Three-index conditions on a few orbitals: triplet BC⁻ at 2.1 Å, (8e, 8o)

The bond is stretched from 1.43 to 2.1 Å. H is the Coulomb Hamiltonian of 8 electrons in the 8 natural orbitals of a ³B₁ CASSCF/def2-SVP solution, with 2 inner orbitals (2 a₁) kept full. This finite model is defined by its integrals in double precision, and its lower bounds say nothing about the continuum.

Orbitals (C2v labels; main atomic weights):
1 (a₁): σ; C 2s 76%, B 2s 14%
2 (a₁): nonbonding σ; B 2s 72%, C 2s 12%
3 (b₂): π; C 2p 55%, B 2p 43%
4 (a₁): σ; C 2p 54%, B 2p 36%
5 (b₁): π; C 2p 78%, B 2p 21%
6 (b₂): π*; B 2p 55%, C 2p 44%
7 (b₁): π*; B 2p 78%, C 2p 21%
8 (a₁): σ*; B 2p 52%, C 2p 32%

The determinant Φ with occupations |22211000⟩ and unpaired spins up lies at −62.1262 hartree. E is H's lowest triplet eigenvalue, in millihartree (mEh) from there, and −E will be called the correlation energy. On which orbitals must T1 and T2′ be imposed to mend the DQG lower bound?

Energy bounds are rounded outwards (lower ones down, upper ones up). The gaps and percentages that follow come from the printed numbers.

⟨H⟩ is linear in the one- and two-electron density matrices (the moments), so its minimum under conditions that every state obeys is a lower bound, here certified in interval arithmetic. The minimizing moments are called the optimum. With annihilators a, occupations n = a†a and their total N, ⟨B†B⟩ ≥ 0 for any linear combination B of monomials aa (D), a†a† (Q) or a†a (G). For aaa (T1) or a†aa (T2), the three-electron terms cancel in ⟨B†B + BB†⟩ ≥ 0. T2′ is ⟨B†B + CC†⟩ ≥ 0, where C is of type a†aa and B adds single annihilators to it. With S_z = S = 1, the sum rules are ⟨X(N↑ − 5)⟩ = ⟨X(N↓ − 3)⟩ = ⟨XS₊⟩ = 0 for X = 1 or a†a.

Full CI (592 ³B₁ functions) gives a state Ψ with the leading weights |22211000⟩ 0.772, |22011200⟩ 0.070, |22111100⟩ 0.027, |22110110⟩ 0.022, |21220010⟩ 0.014, |21121100⟩ 0.012 and occupations 1.970, 1.903, 1.749, 1.014, 0.955, 0.259, 0.094, 0.056. Another triplet lies only about 3.4 mEh higher, so an optimum may resemble a mixture of states more than Ψ. Ψ proves E ≤ −146.64 and is numerically exact, so a lower bound's gap to that is its own slack. DQG gives E ≥ −189.7 in 0.8 s, a gap of 43.06 mEh, or 29% of the correlation energy.

Restricted to k orbitals, T1 and T2′ are matrices with one row for each operator, or C(2k,3) + 2k C(2k,2) + 2k rows. The DQG optimum, with (uncertified) occupations 1.933, 1.821, 1.287, 1.165, 1.189, 0.259, 0.249, 0.099, violates them by over 10⁻⁵ on 3 of the 28 pairs, 23 of the 56 triples and 58 of the 70 quadruples of orbitals. An eigenvalue is the least value of a condition's mean square over B with coefficients of norm 1. Each line below adds the conditions on one of the most violated sets to DQG, or on all sets of a size at once, as separate matrices.
orbitals | rows | lowest eigenvalue | E ≥ | DQG gap closed
{3,6} | 32 | −0.029 | −189.6 | 0.2%
{5,7} | 32 | −0.027 | −189.6 | 0.2%
{3,5,6} | 116 | −0.034 | −189.5 | 0.5%
{3,5,7} | 116 | −0.031 | −189.5 | 0.5%
{2,3,6} | 116 | −0.031 | −189.5 | 0.5%
{3,5,6,7} | 288 | −0.042 | −187.1 | 6.0%
{2,3,5,6} | 288 | −0.036 | −189.4 | 0.7%
{1,2,3,6} | 288 | −0.036 | −188.7 | 2.3%
{1,2,5,7} | 288 | −0.036 | −188.7 | 2.3%
all pairs | 896 | – | −189.5 | 0.5%
all triples | 6496 | – | −188.1 | 3.7%

Now grow the best of those quadruples, 3, 5 [π] and 6, 7 [π*], by adding each time the orbital that exposes the lowest eigenvalue. The DQG optimum violates T1 on the set. For B = a₆↑a₃↓a₃↑ (braces are anticommutators), {B†, B} = n₃↑n₃↓n₆↑ + (1−n₃↑)(1−n₃↓)(1−n₆↑) = 1 − n₃↑ − n₃↓ − n₆↑ + n₃↑n₃↓ + n₃↑n₆↑ + n₃↓n₆↑ has the mean 0.005 in Ψ, but −0.027 in that optimum.
The DQG optimum violates T2′ on the set. Take B₁ = a†₆↓a₇↑a₅↓ and B₂ = a†₃↑a₇↑a₅↑.
rounded mean of | Ψ | DQG
{B₁†, B₁} = n₅↓(1−n₆↓)n₇↑ + (1−n₅↓)n₆↓(1−n₇↑) = n₆↓ − n₅↓n₆↓ + n₅↓n₇↑ − n₆↓n₇↑ | 0.103 | 0.043
{B₂†, B₂} = (1−n₃↑)n₅↑n₇↑ + n₃↑(1−n₅↑)(1−n₇↑) | 0.022 | 0.042
{B₁†, B₂} = [n₇↑ + (1−n₇↑)]a†₃↑a†₅↓a₆↓a₅↑ = a†₃↑a†₅↓a₆↓a₅↑ | 0.032 | 0.053
In the last column the cross term's size exceeds the Cauchy–Schwarz limit √(0.043×0.042) = 0.042. For B = B₁ − B₂, ⟨B†B + BB†⟩ = 0.043 + 0.042 − 2×0.053 = −0.021, against 0.061 in Ψ. With 288 rows on {3,5,6,7} (0.9 s), E ≥ −187.1: 6.0% of the DQG gap is closed.

Adding orbital 1, 2, 4 or 8 would expose an eigenvalue of −0.015, −0.023, −0.0073 or −0.0079, so 2 [nonbonding σ] is next. The previous optimum violates T1 on the enlarged set. For B = a₇↑a₆↑a₂↓, {B†, B} = n₂↓n₆↑n₇↑ + (1−n₂↓)(1−n₆↑)(1−n₇↑) = 1 − n₂↓ − n₆↑ − n₇↑ + n₂↓n₆↑ + n₂↓n₇↑ + n₆↑n₇↑ has the mean 0.019 in Ψ, but −0.012 in that optimum.
The previous optimum violates T2′ on the enlarged set. Take B₁ = a†₅↓a₃↓a₂↓, B₂ = a†₇↓a₃↓a₂↓ and B₃ = a†₅↑a₆↑a₂↓.
rounded mean of | Ψ | optimum
{B₁†, B₁} = n₂↓n₃↓(1−n₅↓) + (1−n₂↓)(1−n₃↓)n₅↓ = n₅↓ + n₂↓n₃↓ − n₂↓n₅↓ − n₃↓n₅↓ | 0.801 | 0.399
{B₂†, B₂} = n₂↓n₃↓(1−n₇↓) + (1−n₂↓)(1−n₃↓)n₇↓ | 0.804 | 0.387
{B₃†, B₃} = n₂↓(1−n₅↑)n₆↑ + (1−n₂↓)n₅↑(1−n₆↑) | 0.051 | 0.020
{B₁†, B₂} = −[n₂↓n₃↓ − (1−n₂↓)(1−n₃↓)]a†₇↓a₅↓ = (1 − n₂↓ − n₃↓)a†₇↓a₅↓ | −0.002 | −0.011
{B₁†, B₃} = [n₂↓ + (1−n₂↓)]a†₃↓a†₅↑a₆↑a₅↓ = a†₃↓a†₅↑a₆↑a₅↓ | 0.103 | 0.081
{B₂†, B₃} = −[n₂↓ + (1−n₂↓)]a†₃↓a†₅↑a₇↓a₆↑ = −a†₃↓a†₅↑a₇↓a₆↑ | 0.053 | 0.062
For B = B₁ + B₂ − 5B₃, the last column gives ⟨B†B + BB†⟩ = 0.399 + 0.387 + 25×0.020 − 2×0.011 − 10×0.081 − 10×0.062 = −0.166, against 1.316 in Ψ. With 580 rows on {2,3,5,6,7} (1.2 s), E ≥ −185.7: 9.3% of the DQG gap is closed.

Adding orbital 1, 4 or 8 would expose an eigenvalue of −0.015, −0.025 or −0.017, so 4 [σ] is next. The previous optimum violates T1 on the enlarged set. Take B₁ = a₅↓a₂↓a₂↑ and B₂ = a₇↑a₄↓a₂↓.
rounded mean of | Ψ | optimum
{B₁†, B₁} = n₂↑n₂↓n₅↓ + (1−n₂↑)(1−n₂↓)(1−n₅↓) = 1 − n₂↑ − n₂↓ − n₅↓ + n₂↑n₂↓ + n₂↑n₅↓ + n₂↓n₅↓ | 0.034 | 0.285
{B₂†, B₂} = n₂↓n₄↓n₇↑ + (1−n₂↓)(1−n₄↓)(1−n₇↑) | 0.010 | 0.002
{B₁†, B₂} = −[n₂↓ + (1−n₂↓)]a†₂↑a†₅↓a₇↑a₄↓ = −a†₂↑a†₅↓a₇↑a₄↓ | −0.001 | 0.057
In the last column the cross term's size exceeds the Cauchy–Schwarz limit √(0.285×0.002) = 0.024. For B = B₁ − 4B₂, ⟨B†B + BB†⟩ = 0.285 + 16×0.002 − 8×0.057 = −0.139, against 0.202 in Ψ.
The previous optimum violates T2′ on the enlarged set. Take B₁ = a†₆↑a₃↓a₂↓, B₂ = a†₇↑a₅↓a₂↓ and B₃ = a†₂↑a₄↓a₂↓.
rounded mean of | Ψ | optimum
{B₁†, B₁} = n₂↓n₃↓(1−n₆↑) + (1−n₂↓)(1−n₃↓)n₆↑ = n₆↑ + n₂↓n₃↓ − n₂↓n₆↑ − n₃↓n₆↑ | 0.7991 | 0.4358
{B₂†, B₂} = n₂↓n₅↓(1−n₇↑) + (1−n₂↓)(1−n₅↓)n₇↑ | 0.0493 | 0.2855
{B₃†, B₃} = (1−n₂↑)n₂↓n₄↓ + n₂↑(1−n₂↓)(1−n₄↓) | 0.0130 | 0.0199
{B₁†, B₂} = −[n₂↓ + (1−n₂↓)]a†₃↓a†₇↑a₆↑a₅↓ = −a†₃↓a†₇↑a₆↑a₅↓ | −0.0014 | −0.0548
{B₁†, B₃} = [n₂↓ + (1−n₂↓)]a†₂↑a†₃↓a₆↑a₄↓ = a†₂↑a†₃↓a₆↑a₄↓ | 0.0456 | 0.0851
{B₂†, B₃} = [n₂↓ + (1−n₂↓)]a†₂↑a†₅↓a₇↑a₄↓ = a†₂↑a†₅↓a₇↑a₄↓ | 0.0010 | −0.0572
For B = B₁ − B₂ − 5B₃, the last column gives ⟨B†B + BB†⟩ = 0.4358 + 0.2855 + 25×0.0199 + 2×0.0548 − 10×0.0851 − 10×0.0572 = −0.0946, against 0.7302 in Ψ. With 1,024 rows on {2,3,4,5,6,7} (1.8 s), E ≥ −183.3: 15% of the DQG gap is closed.

Adding orbital 1 or 8 would expose an eigenvalue of −0.025 or −0.034, so 8 [σ*] is next. With 1,652 rows on {2,3,4,5,6,7,8} (4.2 s), E ≥ −175.9: 32% of the DQG gap is closed.

Orbital 1 [σ] comes last. With 2,496 rows on {1,2,3,4,5,6,7,8} (14 s), E ≥ −153.54: 84% of the DQG gap is closed, and 6.90 mEh (4.7% of the correlation energy) is left.